Stretching zero-point energy of FMgBr

Consider the 2 bonds of FMgBr, leaving out all other motion: 1 is Mg–F (1.750 Å, a = 1.71 Å⁻¹); 2 is Mg–Br (2.326 Å, a = 1.26 Å⁻¹). With Δrᵢ a bond's extension and aᵢ its Morse parameter, let xᵢ = aᵢΔrᵢ ∈ ℝ, pᵢ = −i∂/∂xᵢ and yᵢ = 1 − exp(−xᵢ). Wilson's kinetic matrix and B3LYP/def2-TZVPP force constants, rounded and without couplings under 0.4%, give symmetric matrices g and f. In cm⁻¹, H = p·gp + y·fy, with

p·gp = 4.65p₁² + 1.45p₂² − 3p₁p₂,
y·fy = 29300y₁² + 27600y₂² + 1400y₁y₂.

Bound its lowest eigenvalue E. All claims are about this model, not about experiment.

Bounds, including any figure marked "at least" or "at most", are rounded outwards (lower ones down, upper ones up); within lower bounds, ε and d·η/2 are rounded up, and the bonds' energies down, while the full N is shrunk slightly. The percentages below come from the printed numbers.

Uncoupled, each bond would be a Morse oscillator with energy √(gᵢᵢfᵢᵢ) − gᵢᵢ/4, in all 367.951 + 199.687 = 567.638. Since |2gᵢⱼpᵢpⱼ| ≤ ε(gᵢᵢpᵢ² + gⱼⱼpⱼ²) for ε = |gᵢⱼ|/√(gᵢᵢgⱼⱼ), and likewise for f, paying for the cross terms leaves the shares (0.422, 0.422) of the gᵢᵢ and (0.975, 0.975) of the fᵢᵢ. So E ≥ 236.27 + 128.16 = 364.43, and with one quantum in bond 2 the next level is at least 619.85.

Completing a square with any vector field F(x) gives p·gp ≥ div F − F·g⁻¹F. Take F = N(y − η) for a matrix N with diagonal d, so that div F = Σdᵢ(1 − yᵢ), and put η = f⁻¹d/2. What remains is a quadratic form, and

E ≥ tr N − d·η/2 whenever f − Nᵀg⁻¹N ⪰ 0.

For N = diag(267, 113.8) that matrix has the pivots 6290, 14.4, and E ≥ 380.8 − 0.72. The choice N = √(gf) makes the matrix vanish. Its trace is half the sum of the harmonic frequencies 311.2, 774.5, which before their rounding is at least 542.841. It has d = (360.05, 182.79) and η = (0.00607, 0.00316), whose unrounded values give d·η/2 ≤ 1.382. A rounded version that passes the test exactly is N = [360.04, −70.27; −79.09, 182.79], which gives 541.448.

From above, take the product of exp(−bᵢ(1 − mᵢ)xᵢ + bᵢyᵢ), with b = (79.38, 138) and means ⟨y⟩ = m = (0.00622, 0.00347). Its energy is 283.11 (kinetic) + 283.06 (variances) + 1.50 (m·fm). Ritz's method multiplies it by polynomials in y. Each distance below is to the best opposite bound, 541.473 or 541.507, relative to the anharmonic correction 1.382.

method | bound | distance | time
N diagonal | ≥ 380.08 | 11700% | 20 ms
N full (4 entries) | ≥ 541.459 | 3.5% | 2 ms
degree 0 (1 function) | ≤ 567.7 | 1900% | 10 ms
degree 2 (6 functions) | ≤ 543.1 | 118% | 10 ms
degree 4 (15 functions) | ≤ 541.62 | 11% | 10 ms
degree 6 (28 functions) | ≤ 541.515 | 3.0% | 10 ms
degree 8 (45 functions) | ≤ 541.507 | 2.5% | 20 ms

Temple's inequality, with the variance 2.606 at degree 8 and the next level's bound 619.85, gives E ≥ 541.473. That beats the full N. So 541.473 ≤ E ≤ 541.507 for FMgBr, and the uncoupled value is too high by at least 26.

Relative to the diagonal, bonds 1 and 2 are coupled by −0.578 in g and 0.025 in f, and their y's have correlation −0.314 in the Ritz state. Ignoring it costs at most 170 from below (N diagonal) and at most 27 from above (a product).

Gaps and ratios use the printed bounds unless stated. Intermediate decimals and uncertified values are each rounded from full precision. The final lower bound is from Temple's inequality. The rounded N that is printed proves less.